Bottom of the lowest band, from local energies, in a body-centred tetragonal lattice with space group I4̄m2

A particle in the infinite continuum has H = −∇² + V, where

V = 0.2 C₁ + 0.1 C₂
C₁ = cos x cos z + cos y cos z
C₂ = cos x sin z − cos y sin z

The coordinates are the phases bᵢ·r of the conventional cell's reciprocal basis, so ∇² = ∂x² + ∂y² + 0.75∂z², with energies in units of ħ²b₁²/2m. Reciprocal vectors G = (h, j, l) have integer entries with h + j + l even, and |G|² = h² + j² + 0.75l². Bound the least energy E₀, which is measured from V's mean.

Bounds are rounded outwards (lower ones down, upper ones up). Percentages come from the printed numbers.

Term by term V ≥ −(0.2×2 + 0.1×2) = −0.6, and subdividing the cell proves V ≥ v = −0.401. To improve on E₀ ≥ −0.401, write H = (∇ + ∇S)†·(∇ + ∇S) + ε, with S real and periodic. Here ε = V + ∇²S − |∇S|² is the local energy of exp(−S). The first term is nonnegative and annihilates exp(−S), so min ε ≤ E₀ ≤ max ε (Barta).

Build S from C₁ and C₂. Each symmetrized wave C below has −∇²C = tC, so its coefficient in ∇Cᵢ·∇Cⱼ is that in CᵢCⱼ times (tᵢ + tⱼ − t)/2.

wave | t | size at most
C₁ | 1.75 | 2
C₂ | 1.75 | 2
C₃ = cos x cos y | 2 | 1
C₄ = cos 2z | 3 | 1
C₅ = cos 2x + cos 2y | 4 | 2
C₆ = cos x cos y cos 2z | 5 | 1
C₇ = cos 2x cos 2z + cos 2y cos 2z | 7 | 2
C₈ = cos 2x sin 2z − cos 2y sin 2z | 7 | 2

C₁² = 1/2 + C₃ + (1/2) C₄ + (1/4) C₅ + C₆ + (1/4) C₇, so |∇C₁|² = 7/8 + (3/4) C₃ + (1/8) C₄ − (1/16) C₅ − (3/4) C₆ − (7/16) C₇
C₁C₂ = (1/4) C₈, so ∇C₁·∇C₂ = −(7/16) C₈
C₂² = 1/2 − C₃ − (1/2) C₄ + (1/4) C₅ + C₆ − (1/4) C₇, so |∇C₂|² = 7/8 − (3/4) C₃ − (1/8) C₄ − (1/16) C₅ − (3/4) C₆ + (7/16) C₇

For S = s₁C₁ + s₂C₂, ε has mean −0.875 s₁² − 0.875 s₂², and its terms include C₁ times 0.2 − 1.75 s₁ and C₂ times 0.1 − 1.75 s₂.

The coefficients 4/35 and 2/35 would make ∇²S cancel V. Tuned for a term-by-term estimate, S = 0.11 C₁ + 0.057 C₂ gives
ε = −0.013430375 + 0.0075 C₁ + 0.00025 C₂ − 0.00663825 C₃ − 0.001106375 C₄ + 0.0009593125 C₅ + 0.01151175 C₆ + 0.0038723125 C₇ + 0.00548625 C₈.
The waves add up to at most 0.05540 in size, so E₀ ≥ −0.0689.

At (0, 0, π/2), ε ≈ −0.0363, and subdivision proves −0.0379 ≤ ε ≤ 0.016 everywhere.

Since min ε is concave in S, it can be maximized numerically, and then proved by subdivision. The listed waves join S in order of their terms' sizes in the last ε above. The shortfall is measured from the upper end of −0.01425520 ≤ E₀ ≤ −0.01425519, which Ritz's method and a Schur complement give in 750 fully symmetric functions (the ground state is positive, so it has that symmetry).

waves in S | rounded coefficients of C₁, C₂ | E₀ ≥ | relative shortfall | time
C₁ and C₂ | 0.11, 0.056 | −0.0379 | 166% | 53 ms
+ C₆, C₈ | 0.11, 0.056 | −0.0258 | 81% | 52 ms
+ C₃, C₄, C₅, C₇ | 0.11, 0.056 | −0.01515 | 6.3% | 0.7 s
+ 8 more from the previous row's ε | 0.11, 0.057 | −0.01439 | 0.95% | 3.4 s
+ 16 more from the previous row's ε | 0.11, 0.057 | −0.0142636 | 0.059% | 1.1 s

Second-order perturbation theory gives −0.2²×(1/2)/1.75 − 0.1²×(1/2)/1.75 ≈ −0.0142857, which is provably too low, by about 0.21% of |E₀|.

Scale V by λ, and compare the first row's bound and relative shortfall with those of the Schur complement on the 3 functions of least t, which lowers λV among the rest to a floor proved afresh for each λ. Barta's bounds use the unrounded coefficients.

λ | E₀ at most | floor of λV | rounded coefficients in S | Barta | Schur
0.25 | −0.000892736 | −0.101 | 0.029, 0.014 | −0.002445 (174%) | −0.000892750 (0.0016%)
1 | −0.01425519 | −0.401 | 0.11, 0.056 | −0.0379 (166%) | −0.014270 (0.10%)
4 | −0.221 | −1.61 | 0.36, 0.16 | −0.463 (110%) | −0.257 (16%)
16 | −2.71 | −6.41 | 0.87, 0.28 | −3.52 (30%) | −5.72 (111%)

Barta's bound is the higher only at λ = 16.